Where are the electrons of Cm⁸⁺?

The curium ion Cm⁸⁺ has 88 electrons and a fixed nucleus, with H = Σᵢ(−½∇ᵢ² − 96/rᵢ) + W (continuum, nonrelativistic, atomic units), where W sums 1/rᵢⱼ over 3828 pairs. Let n count the electrons within R of the nucleus. Bound ⟨n⟩ in an exact ground state, of energy E, for R = 0.021, 0.071, 0.18, 0.51 and 1.9 bohr.

Bounds are rounded outwards (lower ones down, upper ones up). The gap and percentages come from the printed numbers.

The Hartree–Fock determinant [Xe] 4f¹⁴ 5d¹⁰ 5f⁵ 6s² 6p³ ⁹H gives E ≤ −28377. So for any number t, a lower bound L on H + tn gives, in the ground state, t⟨n⟩ ≥ L − E ≥ L + 28377. Smearing the 88 electrons to Gaussians of width s lowers their repulsion, and their difference from a screening charge (charges q shaped like exp(−r²/a²)) has a positive Coulomb energy. Dropping that square gives Onsager's inequality W ≥ Σᵢu(rᵢ) − D, with u(r) = maxₛ[Σq erf(r/√(a² + s²))/r − 1/(√(2π)s)] and D = ΣΣqq′/√(π(a² + a′²)). That leaves independent electrons, whose lowest levels we add up. At t = 0, (q, a) = (3.5, 0.021), (14.1, 0.077), (35.5, 0.23), (34.4, 0.69) gives D ≤ 10646.02 (the unrounded sum of self-energies near 233, 1030, 2186, 684 and cross terms near 698, 607, 197, 2329, 788, 1895). At a few radii, with one term for each Gaussian and the smeared electron's self-energy last, adding the terms as rounded:

r | best s | u(r) | screened charge 96 − ru
0.01 | 0.011 | 157 + 203 + 174 + 56 − 36 = 554 | 90.5
0.03 | 0.016 | 104 + 193 + 173 + 56 − 25 = 501 | 81.0
0.1 | 0.035 | 35.0 + 127.7 + 162.1 + 55.8 − 11.4 = 369.2 | 59.1
0.3 | 0.082 | 11.7 + 47.0 + 108.6 + 52.6 − 4.9 = 215.0 | 31.5
1 | 0.29 | 3.50 + 14.10 + 35.50 + 32.38 − 1.38 = 84.10 | 11.9
3 | 1.2 | 1.17 + 4.70 + 11.83 + 11.44 − 0.33 = 28.81 | 9.6

Lower bounds on the filled levels of −½∇² − 96/r + u are 1s² −4068.92, 2s² −720.61, 2p⁶ −700.39, 3s² −188.91, 3p⁶ −178.44, 3d¹⁰ −158.36, 4s² −52.57, 4p⁶ −47.56, 4d¹⁰ −38.04, 4f¹⁴ −24.72, 5s² −14.88, 5p⁶ −12.84, 5d¹⁰ −9.17, 6s² −5.38, 5f⁸ −4.78, so E ≥ −18177.94 − 10646.02 ≥ −28824. That gap, 447 or 1.6% of the upper bound's size, gets divided by t, so t can't be small, while a large t distorts the atom.

The term tn is a barrier of radius R for t > 0, which bounds the count from below, and a well for t < 0, which bounds it from above. The screening is refitted each time. The table has the best t tried from a round series, and, if that gives information, a smaller and a larger one.

R | t | L | count
0.021 | 1000 | −26900 | ≥ 1.4
0.021 | 2000 | −25188 | ≥ 1.5
0.021 | 5000 | −21675 | ≥ 1.3
0.021 | −1000 | −30979 | ≤ 2.7
0.021 | −2000 | −33416 | ≤ 2.6
0.021 | −5000 | −43377 | ≤ 3.0
0.071 | 200 | −26901 | ≥ 7.3
0.071 | 500 | −24409 | ≥ 7.9
0.071 | 1000 | −21593 | ≥ 6.7
0.071 | −150 | −30411 | ≤ 13.6
0.071 | −300 | −32140 | ≤ 12.6
0.071 | −700 | −37573 | ≤ 13.2
0.18 | 70 | −26963 | ≥ 20.2
0.18 | 150 | −25069 | ≥ 22.0
0.18 | 300 | −22476 | ≥ 19.6
0.18 | −70 | −30881 | ≤ 35.8
0.18 | −150 | −33553 | ≤ 34.6
0.18 | −300 | −39453 | ≤ 37.0
0.51 | 20 | −27641 | ≥ 36.8
0.51 | 50 | −26064 | ≥ 46.2
0.51 | 100 | −24103 | ≥ 42.7
0.51 | −20 | −30069 | ≤ 84.6
0.51 | −50 | −32137 | ≤ 75.2
0.51 | −100 | −36187 | ≤ 78.1
1.9 | 20 | −27270 | ≥ 55.3
1.9 | 50 | −25404 | ≥ 59.4
1.9 | 100 | −22905 | ≥ 54.7
1.9 | −700 | −90421 | ≤ 88.7 (no information)

For the barrier of height 2000 and radius 0.021, (q, a) = (3.1, 0.024), (14.1, 0.079), (35.5, 0.23), (34.7, 0.69) gives D ≤ 10384.55 and, per electron, the lower bounds 1s² −2712.16, 2p⁶ −643.73, 2s² −610.14, 3s² −165.62, 3p⁶ −164.85, 3d¹⁰ −161.90, 4s² −46.62, 4p⁶ −44.17, 4d¹⁰ −39.21, 4f¹⁴ −25.82, 5s² −13.36, 5p⁶ −12.04, 5d¹⁰ −9.52, 6s² −5.08, 5f⁸ −5.03, so H + tn ≥ −14802.72 − 10384.55 ≥ −25188. Hence ⟨n⟩ ≥ (−25188 + 28377)/2000 ≥ 1.5.

For the well of depth 2000 and radius 0.021, (q, a) = (4.7, 0.021), (14.9, 0.08), (37.5, 0.25), (29.9, 0.75) gives D ≤ 10874.61 and, per electron, the lower bounds 1s² −5647.89, 2p⁶ −828.83, 2s² −791.63, 3p⁶ −208.47, 3s² −204.62, 3d¹⁰ −155.95, 4s² −57.35, 4p⁶ −56.14, 4d¹⁰ −38.10, 4f¹⁴ −25.00, 5s² −17.00, 5p⁶ −15.90, 5d¹⁰ −9.97, 6s² −6.17, 6p⁶ −5.67, 5f² −5.55, so H + tn ≥ −22540.68 − 10874.61 ≥ −33416. Hence ⟨n⟩ ≤ (−33416 + 28377)/(−2000) ≤ 2.6.

Taking the best rows, and that the count lies between 0 and 88:

R | subshells with ⟨r⟩ < R | determinant's count | certified count | enclosed charge 96 − ⟨n⟩
0.021 | 1s | 2.0 | 1.5 to 2.6 | 93.4 to 94.5
0.071 | 1s 2s 2p | 10.1 | 7.9 to 12.6 | 83.4 to 88.1
0.18 | 1s 2s 2p 3s 3p 3d | 27.5 | 22.0 to 34.6 | 61.4 to 74.0
0.51 | 1s 2s 2p 3s 3p 3d 4s 4p 4d 4f | 60.0 | 46.2 to 75.2 | 20.8 to 49.8
1.9 | 1s 2s 2p 3s 3p 3d 4s 4p 4d 4f 5s 5p 5d 5f 6s 6p | 86.9 | 59.4 to 88.0 | 8.0 to 36.6

The intervals span 55%, 47%, 46%, 48% and 33% of the determinant's counts. On average at most 28.6 electrons lie beyond 1.9 bohr.